Ground state of 10 particles with the Yukawa repulsion exp(−2r)/r in a 3D quartic trap

10 identical classical particles move in 3 dimensions, each with the energy U = ρ⁴/4 at distance ρ from the centre. Each of the 45 pairs adds v = exp(−2r)/r, with r the straight-line distance. Enclose the lowest energy E₀ over all configurations.

Bounds are rounded outwards (lower ones down, upper ones up). Gaps come from the printed bounds, and shares of the gap are rounded so that they add up.

The tangent in r² at r = 1.39 gives v ≥ 0.12898 − 0.04366r² (rounded outwards). As Σ_pairs r² ≤ 10 Σρ², each particle is left with U − 0.4366ρ² ≥ −0.19062, and E₀ ≥ 3.89.

The best of 600 numerical descents (point group D4d), with its particles grouped by ρ, and with distances and energies from the unrounded positions:
particles | ρ | nearest r | ΣU | Σv within
10 | 0.97 to 0.99 | 1.051 | 2.28161 | 2.70240
The total, verified and rounded up, gives E₀ ≤ 4.985.

Let K(x, x′) = Σ_m K_m(ρ, ρ′) P_m(cos γ), with Legendre polynomials of the angle γ at the centre. If each K_m is a positive semidefinite form in a few functions of ρ, then Σ_ij K, with i = j included, is a sum of squares. Subtracting it and sharing the one-body terms among the pairs gives E₀ ≥ 45 min [v − 2K(x, x′) + W(x) + W(x′)] with W = [U − K(x, x)]/9. With functions adapted to the trial configuration above, a semidefinite program picks K at sampled positions, and the minimum is then bounded rigorously on small cells, and far out by the growth of U. Its dual, the relaxed optimum, is a pair distribution that no configuration need have. The table gives its (uncertified) particle count and mean ρ. Gaps are relative to 10a|v′(a)| = 3.62, with a = 1.05 the median nearest distance.
functions for m = 0, 1, … | relaxed optimum | lower bound | gap | seconds
3 1 1 | 10 at 0.94 | 4.450 | 15% | 5.5
3 2 1 1 | 10 at 0.98 | 4.914 | 2.0% | 5.7
4 2 2 1 1 1 | 10 at 0.98 | 4.954 | 0.86% | 7.0
5 3 2 2 2 1 1 | 10 at 0.98 | 4.954 | 0.86% | 7.4
5 4 3 3 2 2 2 1 1 | 10 at 0.98 | 4.960 | 0.69% | 9.6

A harmonic costs nothing on a thin shell where its own sum vanishes. On the trial's largest row, the unrounded angles give Σ_ij P_m(cos γ) = 0, 0.03, 0, 0.5, 25.66, 20.54, 1.92, 5.07 for m = 1 to 8. Of the best kernel's gap of 0.025 (with shares from unrounded values), 36% is the trial's Σ_ij K, led by m = 4 (14%), m = 8 (11%), m = 7 (6%) and m = 2 (5%). Passing from sampled positions to whole cells loses 3%, and the rest is pairs above the minimum.

In all, 4.960 ≤ E₀ ≤ 4.985, a gap of 0.69% against the tangent's 30%.